Ground-state conditions that use the Hamiltonian: the out-of-plane π electrons of the molecule COC(=O)C#N with its C3–O4 bond stretched to 1.90 Å

The molecule C₃H₃NO₂ (SMILES COC(=O)C#N, with its heavy atoms numbered from the left), with its C3–O4 bond stretched from 1.20 to 1.90 Å. Bond lengths in Å: O2–C3 1.33; C5–N 1.14. We keep 6 electrons in 5 atom-centred combinations of RHF/6-31G* orbitals, and freeze the other 38. They are 1 = p(O2), 2 = p(C3), 3 = p(O4), 4 = p(C5), 5 = p(N).

H = Σ h_pq E_pq + ½ Σ (pq|rs)(E_pq E_rs − δ_qr E_ps), where E_pq = a_p†a_q + b_p†b_q, and a and b annihilate up and down electrons. Our bounds are for this finite model, defined by these rounded integrals, with h_pq = h_qp, (pq|rs) = (qp|rs) = (rs|pq) and all others zero. All energies are in millihartree.
h11 = −2068, h22 = −1750, h33 = −1900, h44 = −1629, h55 = −1448, h12 = −123, h13 = 1, h14 = 2, h15 = −4, h23 = −28, h24 = −110, h25 = 26, h34 = 4, h35 = −2, h45 = −197
(11|11) = 804, (11|22) = 354, (11|33) = 180, (11|44) = 220, (11|55) = 156, (22|22) = 644, (22|33) = 263, (22|44) = 315, (22|55) = 194, (33|33) = 776, (33|44) = 173, (33|55) = 132, (44|44) = 646, (44|55) = 388, (55|55) = 759
(12|12) = 5, (23|23) = 1, (24|24) = 3, (45|45) = 7
(11|12) = −11, (11|13) = 2, (11|15) = 3, (11|23) = −5, (11|24) = −3, (11|45) = −3, (22|12) = −4, (22|23) = −9, (22|24) = −7, (22|25) = 5, (22|45) = −7, (33|12) = −4, (33|13) = 6, (33|23) = −7, (33|24) = −2, (33|25) = 1, (33|34) = 1, (33|35) = 1, (33|45) = −1, (44|12) = −2, (44|14) = 2, (44|23) = −3, (44|24) = −7, (44|45) = −6, (55|12) = −1, (55|15) = 2, (55|23) = −1, (55|24) = −6, (55|25) = 3, (55|35) = 1, (55|45) = −12

We want to raise a lower bound on the energy E of the lowest singlet by using that it is an eigenstate, and not just any state. The variational 2-RDM (two-electron reduced density matrix) lower bound, or bootstrap, is a semidefinite program. Its unknowns are the one- and two-body moments (expectation values), and it minimizes ⟨H⟩ under conditions that the true state meets. The moments that it finds, the minimizer, need not be those of any state. They can be taken real, and averaged over spin rotations. They obey the sum rules ⟨N⟩ = 6, ⟨E_pq N⟩ = 6⟨E_pq⟩ and ⟨S²⟩ = 0, with ⟨b_p†a_q S₊⟩ = 0 since S₊ = Σ a_p†b_p annihilates a singlet. The usual conditions are ⟨O†O⟩ ≥ 0 for every O that removes two electrons (the P condition), adds two (Q) or moves one (G), and each splits into a singlet and a triplet block by the spin of O. We first tried the removal, attachment and spin-flip conditions below on top of P, Q and G, with thresholds just under the exact ones, but together they closed under 1% of the gap. So, to give them more to do, we start with P and Q alone. At each step we try further conditions, going on to larger ones, up to a limit, if none gains much. We shortlist them by their results, and from that list keep the cheapest that gains at least two thirds as much as the best.

For orbital 1, say, α1 = a1†a1, β1 = b1†b1, α1′ = 1 − α1, n1 = E11, m1 = 2 − n1, q1 = n1 − 1, S1 is its spin, and s1 projects on single occupation. A configuration lists the number of electrons in each orbital. The upper bound comes from a trial state, here the lowest singlet eigenvector, at −7447.882. Its main configurations, with their weights rounded down, are 20211 38.9%, 11211 20.2%, 20220 11.0%, 20202 7.9%, 11202 4.9%, 11220 4.8%. Numbers are computed in floating point unless they are called proved. Proved bounds are rounded outwards. Unproved energies and gains can be off by 1 in their last digit, as we round them so that they add up. Working uses the printed numbers, an expectation value given without working uses the unrounded moments, and a 0 may be a small number rounded.

Erdahl's T1 condition is ⟨O†O + OO†⟩ ≥ 0 for any sum O of products of three annihilators. The three-body terms cancel.
If O takes the state into sectors whose energies are all at least E + Δ, then ⟨O†[H, O]⟩ ≥ Δ⟨O†O⟩. With O a combination of single annihilators (removal) or creators (attachment), this is a matrix condition on the two-body moments, as in the extended Koopmans theorem. For spin flips, O is a combination of the a_p†b_q, and we add the same inequality for O†, which cancels the three-body terms.

We need proved thresholds Δ. The trial state proves E ≤ −7447.882, and P, Q, G and all of T1 prove these bounds on the neighbouring sectors, all rounded outwards.
Removing an electron gives a doublet, at least −7008.470. So removal energies are at least −7008.470 − (−7447.882) ≥ 439.
Adding an electron gives a doublet, at least −7398.154. So attachment energies are at least −7398.154 − (−7447.882) ≥ 49.
Flipping a spin gives a triplet, at least −7248.628. So spin-flip energies are at least −7248.628 − (−7447.882) ≥ 199.

Step 1. P and Q give −7458.124, which leaves a gap of 10.242. We show a few of the moments, rounded, in units of 10⁻⁴. We mostly pick ones that differ a lot from the trial state's, or that a test below depends on.
moment | meaning | trial state | minimizer
m1 | holes in p(O2) | 3384 | 3773
m1q4 | holes in p(O2) times excess electrons in p(C5) | −27 | −1207
m1q5 | holes in p(O2) times excess electrons in p(N) | 21 | 1296
q2q4 | excess electrons in p(C3) times excess electrons in p(C5) | −433 | −1798
q2q5 | excess electrons in p(C3) times excess electrons in p(N) | 272 | 1586
S2·S5 | spin correlation of p(C3) and p(N) | −86 | 267
E21 | an electron from p(O2) to p(C3) | 6935 | 7069
Against the trial state, the minimizer changes the terms of H that move no electrons by −0.73. Among the others, it saves most on moving an electron from p(O2) to p(C3) (−3.82), then an electron from p(C5) to p(N) (−3.04), then an electron from p(C3) to p(C5) (−1.56).

The largest Δ at which each condition holds in the trial state is 457 for removal, 54 for attachment and 229 for spin flips, and in the minimizer 456, 10 and 229. That leaves out the eigenvectors of the right-hand side's matrix with eigenvalues under 0.0001.

At each step we search separately for broken removal, attachment and spin-flip inequalities, and reserve up to two numbered tests for them in this step, and up to one in each later step, even if other kinds of test promise more. To find the other numbered tests, we scan thousands of simple inequalities at the minimizer, and pick a few that it breaks, favouring short ones with a large estimated gain.

(1) This tests the energy of adding an electron to p(O2), p(O4) and p(N), with O = 4 a1† + 2 a3† + a5†. We write out the commutator's largest terms, with the moments as plain numbers, and add the others last.
⟨O†[H, O]⟩ = ⟨1293 E21 − 1457 m1 + 384.5 s5 + 1760 m1q4 + 1389 E31 + 645 E23 + 1331 m1q5 + …⟩ = 1293(0.7069) − 1457(0.3773) + 384.5(0.6715) + 1760(−0.1207) + 1389(−0.1496) + 645(0.2932) + 1331(0.1296) + (−406.4) ≈ 157.47
⟨O†O⟩ = ⟨½ + 8 m1 + 2 m3 − ½ q5 − 8 E31 − 4 E51 − 2 E53⟩ = 5.72
With Δ = 49, ⟨O†[H, O]⟩ − Δ⟨O†O⟩ = 157.47 − 49(5.72) = −122.81, which is impossible. The trial state gives 62.42. Mixing in 122.81/185.23 ≈ 66% of the trial state would repair it, so alone it can close at most that much of the gap.

T2 is like T1, but for products of a creator followed by two annihilators.
(2) This tests the amplitude for moving a pair from p(C5) to p(N) with the T2 operators u = b5†a2a4 and v = b4†a2a5, writing (u,v) for ⟨u†v + vu†⟩.
(u,u) = ⟨α2α4β5′ + α2′α4′β5⟩ = ⟨¼ + ¼ q2q4 − ¼ q2q5 − ¼ q4q5 + ⅓ S2·S4 + ⅓ S2·S5 + ⅓ S4·S5⟩ = 2500 + ¼(−1798) − ¼(1586) − ¼(−2968) + ⅓(−527) + ⅓(267) + ⅓(−4855) = 691
(v,v) = ⟨α2β4′α5 + α2′β4α5′⟩ = ⟨¼ − ¼ q2q4 + ¼ q2q5 − ¼ q4q5 + ⅓ S2·S4 + ⅓ S2·S5 + ⅓ S4·S5⟩ = 2500 − ¼(−1798) + ¼(1586) − ¼(−2968) + ⅓(−527) + ⅓(267) + ⅓(−4855) = 2383
(u,v) = ⟨−a5†b5†b4a4⟩ = ⟨−½ E54²⟩ = −½(2997) = −1498.5
For O = 3u + 2v, (O,O) = 9(691) + 4(2383) + 12(−1498.5) = −2231, which is impossible. The trial state gives 1341. So alone it can close at most 2231/3572 ≈ 62% of the gap.

A condition's cost is its number of Lagrange multipliers: one for an equation or inequality, and r(r + 1)/2 for each spin block with r rows, which makes 1000 for P, Q and G. Its least eigenvalue is that of its matrix at the current minimizer, in the moments' units, with a row for each distinct product of operators. Its gain is the rise in the bound when we add it and solve again.
condition | cost | least eigenvalue | gain
(1) alone | 1 | – | 0.720
(2) alone | 1 | – | 2.778
(2) with any coefficients | 3 | −184 | 3.163
attachment energies ≥ 49 | 15 | – | 0.867
removal energies ≥ 439 | 15 | – | 0.000
triplet G | 325 | −274 | 3.136
singlet G | 325 | −930 | 9.080
spin-flip energies ≥ 199 | 325 | – | 0.000
We keep singlet G, and the gap falls to 1.162.

Step 2.
moment | meaning | trial state | minimizer
S2·S4 | spin correlation of p(C3) and p(C5) | −249 | −488
S2·S5 | spin correlation of p(C3) and p(N) | −86 | 112
E42 | an electron from p(C3) to p(C5) | 2457 | 2552
E42E54 | electrons from p(C3) to p(C5) and from p(C5) to p(N) | 1458 | 1574
E51E24 | electrons from p(O2) to p(N) and from p(C5) to p(C3) | −3698 | −4255

(3) This tests the amplitude for moving an electron from p(C3) to p(N) with the T2 operators u = b4†a4a5, v = b4†a2a4 and w = b2†a2a5.
(u,u) = ⟨α4β4′α5 + α4′β4α5′⟩ = ⟨½ s4 + ⅔ S4·S5⟩ = 129
(v,v) = ⟨α2α4β4′ + α2′α4′β4⟩ = ⟨½ s4 + ⅔ S2·S4⟩ = 2955
(w,w) = ⟨α2β2′α5 + α2′β2α5′⟩ = ⟨½ s2 + ⅔ S2·S5⟩ = 2063
(u,v) = ⟨−a5†a2α4 + a5†a2β4⟩ = ⟨⅙ E52 + ⅙ E52q4 + ⅓ E42E54⟩ = 599
(u,w) = ⟨−a2†b4†b2a4⟩ = ⟨⅔ S2·S4⟩ = −325
(v,w) = ⟨−a5†b4†b2a4⟩ = ⟨−⅙ E52 − ⅙ E52q4 − ⅓ E42E54⟩ = −599
For O = 11u − 2v + w, (O,O) = 121(129) + 4(2955) + 2063 − 44(599) + 22(−325) − 4(−599) = −1618, which is impossible. The trial state gives 966. So alone it can close at most 1618/2584 ≈ 63% of the gap.

(4) This tests the amplitude for moving an electron from p(O2) to p(C3) with the G operators u = b1†a2, v = b2†a2 and w = b5†a4.
⟨u†u⟩ = ⟨β1′α2⟩ = ⟨¼ m1 + ¼ m1q2 + ⅓ S1·S2⟩ = 159
⟨v†v⟩ = ⟨α2β2′⟩ = ⟨½ s2⟩ = 1988
⟨w†w⟩ = ⟨α4β5′⟩ = ⟨¼ + ¼ q4 − ¼ q5 − ¼ q4q5 + ⅓ S4·S5⟩ = 1801
⟨u†v⟩ = ⟨−b2†b1α2⟩ = ⟨−½ E21n2⟩ = −514
⟨u†w⟩ = ⟨−a2†b5†b1a4⟩ = ⟨−⅙ E21E54 − ⅓ E51E24⟩ = 278
⟨v†w⟩ = ⟨−a2†b5†b2a4⟩ = ⟨−⅙ E54 − ⅙ E54q2 − ⅓ E24E52⟩ = −107
For O = 8u + 2v − w, ⟨O†O⟩ = 64(159) + 4(1988) + 1801 + 32(−514) − 16(278) − 4(−107) = −539, which is impossible. The trial state gives 1635. So alone it can close at most 539/2174 ≈ 25% of the gap.

Three sets in braces give the orbitals for each of O's three factors. The stability condition is ⟨[O†, [H, O]]⟩ ≥ 0 for every combination O of the E_pq, which keeps N and S and so can't lower the energy.
condition | cost | least eigenvalue | gain
(3) alone | 1 | – | 0.220
(4) alone | 1 | – | 0.024
(3) with any coefficients | 6 | −13 | 0.242
removal energies ≥ 439 | 15 | – | 0.000
attachment energies ≥ 49 | 15 | – | 0.000
T2 on {4}†{1,4}{1,5} | 34 | −3.0 | 0.013
spin-flip energies ≥ 199 | 325 | – | 0.000
stability condition | 325 | – | 0.000
triplet G | 325 | −81 | 0.645
The last addition has cut the gain of attachment energies ≥ 49 from 0.867 to 0.000. We keep triplet G, and the gap falls to 0.517.

Step 3. The unit is now 10⁻⁵.
moment | meaning | trial state | minimizer
S1·S4 | spin correlation of p(O2) and p(C5) | 888 | 1369
S2·S4 | spin correlation of p(C3) and p(C5) | −2492 | −3237
S2·S5 | spin correlation of p(C3) and p(N) | −858 | −270
E42 | an electron from p(C3) to p(C5) | 24570 | 24995
E42² | a pair from p(C3) to p(C5) | 1670 | 976

(5) This tests the amplitude for moving two electrons from p(C5) to p(C3) and p(N) with the T2 operators u = b5†a4a5, v = b4†a2a5, w = b2†a2a4 and x = b4†a2a4.
(u,u) = ⟨α4α5β5′ + α4′α5′β5⟩ = ⟨½ s5 + ⅔ S4·S5⟩ = 2143
(v,v) = ⟨α2β4′α5 + α2′β4α5′⟩ = ⟨¼ − ¼ q2q4 + ¼ q2q5 − ¼ q4q5 + ⅓ S2·S4 + ⅓ S2·S5 + ⅓ S4·S5⟩ = 17671
(w,w) = ⟨α2β2′α4 + α2′β2α4′⟩ = ⟨½ s2 + ⅔ S2·S4⟩ = 17430
(x,x) = ⟨α2α4β4′ + α2′α4′β4⟩ = ⟨½ s4 + ⅔ S2·S4⟩ = 30516
(u,v) = ⟨−a2†b5†b4a4⟩ = ⟨−½ E24E54⟩ = −5866
(u,w) = ⟨a2†b5†b2a5⟩ = ⟨−⅔ S2·S5⟩ = 180
(u,x) = ⟨a5†b4†b5a2⟩ = ⟨⅙ E42 + ⅙ E42q5 + ⅓ E52E45⟩ = 5450
(v,w) = ⟨−a5†b2†b4a4⟩ = ⟨−½ E24E54⟩ = −5866
(v,x) = ⟨a5†a4α2 − a5†a4β4⟩ = ⟨−⅓ E54 + ½ E54m4 + ⅙ E54q2 − ⅙ E24E52⟩ = −14183
(w,x) = ⟨b4†b2 − b4†b2α2 − b4†b2α4⟩ = ⟨−½ E42n4 + ½ E42m2⟩ = 5161
For O = 19u + 6v + 2w − x, (O,O) = 361(2143) + 36(17671) + 4(17430) + 30516 + 228(−5866) + 76(180) − 38(5450) + 24(−5866) − 12(−14183) − 4(5161) = −12085, which is impossible. The trial state gives 7121. So alone it can close at most 12085/19206 ≈ 63% of the gap.

Braces limit O to some orbitals. We can ask that a few orbitals have a positive reduced density matrix, with only the electron numbers and spins that the other orbitals can complete. Its higher moments are new unknowns, shared with any other condition on those orbitals. A density matrix has a row for each allowed state. Higher moments are chosen to make the least eigenvalue as large as possible, even where kept conditions share them.
To search for good orbitals for a type of condition, we estimate the gains of many choices, solve with up to three of the most promising, and list the best. Other candidates may just take the orbitals of a numbered test. In all we solve with 13 conditions, and list 9.
condition | cost | least eigenvalue | gain
(5) alone | 1 | – | 0.025
(3) with any coefficients | 6 | 7.3 | 0.000
(5) with any coefficients | 10 | −34 | 0.030
attachment energies ≥ 49 | 15 | – | 0.000
removal energies ≥ 439 | 15 | – | 0.000
T1 on {2,4,5} | 37 | −48 | 0.143
density matrix of {2,4,5} | 91 | −13 | 0.409
T2 on {1,4,5}†{5}{1,4} | 99 | −35 | 0.014
spin-flip energies ≥ 199 | 325 | – | 0.000
We keep the density matrix of {2,4,5}, and the gap falls to 0.108.

Step 4.
moment | meaning | trial state | minimizer
S1·S4 | spin correlation of p(O2) and p(C5) | 888 | 1017
S1·S5 | spin correlation of p(O2) and p(N) | −2051 | −2202
S3·S5 | spin correlation of p(O4) and p(N) | −249 | −192
E21 | an electron from p(O2) to p(C3) | 69354 | 69365
E42 | an electron from p(C3) to p(C5) | 24570 | 24619
Against the trial state, the minimizer changes the terms of H that move no electrons by −0.033. Among the others, it saves most on moving an electron from p(C3) to p(C5) (−0.128).

T2′ extends T2 by letting each of its two squares add its own single annihilators, on any of the same orbitals, to O.
We solve with 12 conditions, and list 8.
condition | cost | least eigenvalue | gain
removal energies ≥ 439 | 15 | – | 0.000
attachment energies ≥ 49 | 15 | – | 0.000
T1 on {2,4,5} | 37 | 0.21 | 0.000
T2′ on {1,2} | 81 | 107 | 0.000
density matrices of {1,2,4} and {1,2,5} | 182 | −2.8 | 0.052
T1 on {1,2,3,4} | 220 | −14 | 0.016
T2′ on {1,2,4}†{2}{1,5} | 231 | −3.7 | 0.003
spin-flip energies ≥ 199 | 325 | – | 0.000
We keep the density matrices of {1,2,4} and {1,2,5}, and the gap falls to 0.056.

Step 5.
moment | meaning | trial state | minimizer
m3q4 | holes in p(O4) times excess electrons in p(C5) | −120 | −203
m3q5 | holes in p(O4) times excess electrons in p(N) | 151 | 257
S2·S4 | spin correlation of p(C3) and p(C5) | −2492 | −2538
E23 | an electron from p(O4) to p(C3) | 28825 | 28891
E42 | an electron from p(C3) to p(C5) | 24570 | 24599

Doublet or quartet limits O to that spin.
We solve with 12 conditions, and list 8.
condition | cost | least eigenvalue | gain
attachment energies ≥ 49 | 15 | – | 0.000
removal energies ≥ 439 | 15 | – | 0.000
T2 on {1,2,4,5}†{5}{1,4} | 172 | −5.2 | 0.001
T1 on {1,2,3,4} | 220 | −5.4 | 0.006
density matrices of {1,2,3}, {1,3,4} and {3,4,5} | 273 | −0.60 | 0.003
spin-flip energies ≥ 199 | 325 | – | 0.000
quartet T2 on {1,2,3,4,5}†{2,4,5}{3,4,5} | 465 | −16 | 0.020
density matrix of {1,2,4,5} | 475 | −2.2 | 0.045
We keep the density matrix of {1,2,4,5}, and the gap falls to 0.011.

How much does the threshold matter? The least attachment energy, from the sectors' lowest eigenvalues, is 49.8. We impose the attachment condition with several thresholds, valid or not.
Δ | bound at the start | with our other additions
−151 | −7458.124 | −7447.893
49 | −7457.257 | −7447.893
58 | −7456.449 | −7447.884
103 | −7406.001 | over 100 above the trial state
153 | over 100 above the trial state | over 100 above the trial state
From Δ = 103 on, a result lies above the trial state's −7447.882. So a threshold that is only guessed can give a false bound.

Our five additions cost 1398. Leaving out each addition in turn would lose 0.047, 0.010, 0.000, 0.000 and 0.045. So the density matrices of {1,2,4} and {1,2,5}, for one, could now be dropped. For comparison, P, Q and G leave 0.517 alone, or 0.000 with all of T2′.

For the conditions that we kept, the Lagrange multipliers write H as a constant plus terms with nonnegative expectation values (a sum-of-squares certificate, too long to print). Rounding them and the trial state, checking in exact arithmetic and rounding the result outwards proves −7447.894 ≤ E ≤ −7447.882.
Evaluating the certificate in the trial state shows where the remaining gap is, rounded so as to add up: 0.002 in Q, 0.006 in singlet G, 0.002 in triplet G and 0.001 in the density matrix of {1,2,4,5}. The other conditions have under 0.001 each.